The ground-state spin of Fe₄Gd₄ as a cubane with a dangling site on each vertex

Sites 1, 2, 3, 4 are Fe³⁺ (s = 5/2); sites 5, 6, 7, 8 are Gd³⁺ (s = 7/2). H = Σ J Sᵢ·Sⱼ over 10 bonds (model values, cm⁻¹):
J = 30 on 1–2, 1–3, 1–4, 2–3, 2–4, 3–4
J = 2 on 1–5, 2–6, 3–7, 4–8
Without diagonalizing, which total spin from 0 to 24 has the least energy E(S)? M is the total Sᶻ.

Bounds are rounded outwards (lower ones down, upper ones up). Differences and the percentage come from the printed bounds.

Lieb–Mattis fails on the loop 1–2–3–1, with its 3 antiferromagnetic bonds. A best collinear state turns 3, 4, 5, 6 down and frustrates 1–2, 3–4, for an energy −1195 + 2×375 = −445 and |M| = 0.

S(A) sums the spins on the sites A, and a ⊗ b → c gives the sizes of two spins and of their sum. In a coupled state Sᵢ acts as gᵢS(A) (projection theorem), with g = 1 at first. Joining A to B adds the energy K times the product S(A)·S(B), where K = Σ J gᵢgⱼ over the bonds between them:
  Align S(1,3) to 5: g = 1/2, inner bonds 30×6.25 = 187.5.
  Align S(5,7) to 7: g = 1/2.
  S(1,3) with S₂, 5 ⊗ 5/2 → 5/2: product (8.75 − 30 − 8.75)/2 = −15, K = 2×30×(1/2) = 30, energy −450; g scales by (30 − 15)/8.75 = 12/7 and −5/7.
  S(5,7) with S₆, 7 ⊗ 7/2 → 7/2: product (15.75 − 56 − 15.75)/2 = −28, K = 0, energy 0; g scales by (56 − 28)/15.75 = 16/9 and −7/9.
  S₄ with S(5,6,7), 5/2 ⊗ 7/2 → 6: product (42 − 8.75 − 15.75)/2 = 8.75, K = 0, energy 0; g scales by (8.75 + 8.75)/42 = 5/12 and 7/12.
  S(4,5,6,7) with S₈, 6 ⊗ 7/2 → 5/2: product (8.75 − 42 − 15.75)/2 = −24.5, K = 2×(5/12) = 5/6, energy −245/12; g scales by (42 − 24.5)/8.75 = 2 and −1.
  S(1,2,3) with S(4…8), 5/2 ⊗ 5/2 → 0: product (0 − 8.75 − 8.75)/2 = −8.75, K = 2×30×(5/6)×(6/7) + 2×2×(6/7)×(28/27) + 30×(−5/7)×(5/6) + 2×(−49/54)×(−5/7) = 806/27, energy −14105/54.
So min E ≤ 187.5 − 450 − 245/12 − 14105/54 < −544.12, with S = 0. A matrix-product state certifies E(0) ≤ −568.2. Any sector with a lower bound above that is out.

Split H − 8M into solvable pieces, whose minima add up to a lower bound. M′ is a piece's own M:
  2 S₁·S₅ − 8M′ is least at 5/2 ⊗ 7/2 → 3: 2×(−6.25) − 8×3 = −36.5; likewise S₂·S₆, S₃·S₇ and S₄·S₈
  15 S(1,2,3,4)² is least at spin 0: 15×0 = 0
The pieces' fields total 8 on every site. Subtract the squares' s(s+1) terms, 525. The sum is −4×36.5 − 525 = −671, so at M = S, E(S) ≥ −671 + 8S. That reaches −568.2 at S ≈ 12.85, and excludes S ≥ 13.

A moment bound minimizes ⟨H⟩ requiring only ⟨O†O⟩ ≥ 0 for spin polynomials O of a given degree (at degree 3, scalars and vectors on connected sites), and that S² acts as S(S+1) in the moments used. Optimality adds two facts about a sector's lowest state: ⟨[H, Sᵢ·Sⱼ×Sₖ]⟩ = 0, and ⟨[O, [H, O]]⟩ ≥ 0 for O = Σ c Sᵢ·Sⱼ. Certified bounds on E(S) (costs are for S = 0), with a dash where one wasn't run:
S | multiplets | degree 1 (4 moments, <0.1 s) ≥ | degree 2 (36, <0.1 s) ≥ | + optimality (36, <0.1 s) ≥ | + degree 3 (94, 0.1 s) ≥ | trial ≤
0 | 5058 | −618.92 | −573.64 | −573.64 | −570.34 | −568.20
1 | 14,776 | −618.55 | −573.39 | −573.39 | −570.13 | −567.87
2 | 23,352 | −617.80 | −572.90 | −572.90 | −569.69 | −567.35
3 | 30,180 | −616.66 | −572.16 | −572.16 | −568.98 | −566.50
4 | 34,860 | −615.12 | −571.16 | −571.16 | −567.99 | –
5 | 37,232 | −613.16 | −569.88 | −569.88 | −566.70 | –
6 | 37,376 | −610.74 | −568.32 | −568.32 | −565.09 | –
7 | 35,581 | −607.84 | −566.45 | – | – | –
8 | 32,283 | −604.38 | −564.24 | – | – | –
9 | 27,996 | −600.31 | −561.65 | – | – | –
10 | 23,236 | −595.50 | −558.61 | – | – | –
11 | 18,462 | −589.82 | −554.83 | – | – | –
12 | 14,034 | −583.00 | −549.96 | – | – | –
The spins not listed are already excluded.

Degree 1 removes none; degree 2 removes S = 7 to 12; optimality removes none; degree 3 removes S = 4, 5 and 6. E(0) is enclosed to 2.14 cm⁻¹ (0.38% of 568.2). The bounds don't decide among S = 0 to 3. The trial energy for S = 1 is 0.33 cm⁻¹ above that for 0, and E(1) is enclosed to 2.26.

Uncertified, symmetrized ⟨Sᵢ·Sⱼ⟩ at S = 0 in the last relaxation (trial state in brackets), for one bond of each symmetry class: −2.81 (−2.81) on 1–2, −8.08 (−7.82) on 1–5.